A Delsarte–Yudin test of the axes through the vectors with 3 nonzero entries ±1 in 8 dimensions as a ground state of 1/r on ℝP⁷

N = 224 undirected axes in ℝ⁸ act as classical particles. Two at an angle θ have the distance r = sin θ. The energy E sums 1/r over all 24976 pairs, and E₀ is its minimum. The candidate is the axes through the vectors in ℝ⁸ with 3 entries ±1 and any others 0, normalized.

Bounds are rounded outwards (lower ones down, upper ones up). Unlike other decimals, differences from a bound (also as percentages) use its printed value.

A vector that shares j nonzero positions with a given one, i of them with the opposite sign, can be chosen in C(3, j) C(j, i) C(5, 3 − j) 2^(3 − j) ways, and the inner product is (j − 2i)/3. Opposite points share an axis, so the counts at ± each inner product are added and halved.

With t = cos²θ, a pair has f(t) = 1/(1 − t)^(1/2). The zonal polynomials of ℝP⁷ are P₁ = (8t − 1)/7, P₂ = (40t² − 20t + 1)/21, P₃ = (896t³ − 840t² + 180t − 5)/231, P₄ = (3840t⁴ − 5376t³ + 2240t² − 280t + 5)/429, … Decimals are calculated from unrounded values, and then rounded.
t | partners n | f | P₁ | P₂ | P₃ | P₄
0 | 70 | 1 | −1/7 | 1/21 | −5/231 | 5/429
1/9 | 123 | 1.06066 | −1/63 | −59/1701 | 4271/168399 | −1043/85293
4/9 | 30 | 1.341641 | 23/63 | 1/1701 | −8941/168399 | 1943/938223
So E/N = ½ Σ n f = 120.3552. The candidate's structure factors S_k = 1 + Σ n P_k are S₁ = 0, S₂ = 16/189, S₃ = 2704/2673, S₄ = 12992/34749, so it's a 1-design. Any configuration's S_k are sums of squares, and for h = Σ c_k P_k,
2E/N = 224c₀ − h(1) + Σ n (f − h) + Σ_(k≥1) c_k S_k.
A bound needs h ≤ f and c₁, c₂, … ≥ 0.

Interpolating f at its own 0, 1/9, 1/9, 4/9, 4/9 gives Newton coefficients 1, 0.5459415, 0.4561182, 0.6363974, 0.9619468, and h = 1.085478 + 0.750419 P₁ + 0.5871626 P₂ + 0.3459393 P₃ + 0.1074675 P₄. It proves E₀/N ≥ 120.135, and misses the candidate by (c₂S₂ + c₃S₃ + c₄S₄)/2 ≈ 0.220.

In an ideal 3-design, the 223 partners would have Σt = 27, Σt² = 37/5, Σt³ = 5/2. Gauss quadrature puts them at the roots of 940t² − 365t + 13, that is at 0.0397, 0.3486, with weights 164.24, 58.76. Let h touch f nearby. The divided differences of f at 1/15, 1/15, 5/14, 5/14 are
order 0: 1.035098, 1.035098, 1.247219, 1.247219
order 1: 0.554517, 0.7302519, 0.9700593
order 2: 0.6049891, 0.8255665
order 3: 0.7593649
Newton's products expand as
t − 1/15 = 7/120 + (7/8) P₁
(t − 1/15)² = 91/3600 + (77/240) P₁ + (21/40) P₂
(t − 1/15)²(t − 5/14) = 31/14400 + (941/14400) P₁ + (751/3200) P₂ + (33/128) P₃
So h = 1.084373 + 0.7289254 P₁ + 0.4958327 P₂ + 0.1957738 P₃. The slack f − h = (t − 1/15)²(t − 5/14)² f⁽⁴⁾(ξ)/24 is nonnegative, like every derivative of f. Hence E₀/N ≥ (224c₀ − h(1))/2 ≈ (224 × 1.084373 − 2.504905)/2, and
120.197 ≤ E₀/N ≤ 120.356.

These bounds differ by 0.159, which is 20% of the 0.789 saved over random positions. Of the slack, 8.6% comes from t = 0, 3.5% from t = 1/9, 11.9% from t = 4/9, 13.3% from S₂ and 62.7% from S₃. The candidate is not a ground state: numerical descent reaches a verified E/N ≤ 120.224, which is below the candidate's E/N by 0.131, or 82% of the gap. So 120.197 ≤ E₀/N ≤ 120.224.

Lower degrees give 118.9 (degree 1, contacts at 0.121) and 120.05 (degree 2, contacts at 0, 0.274).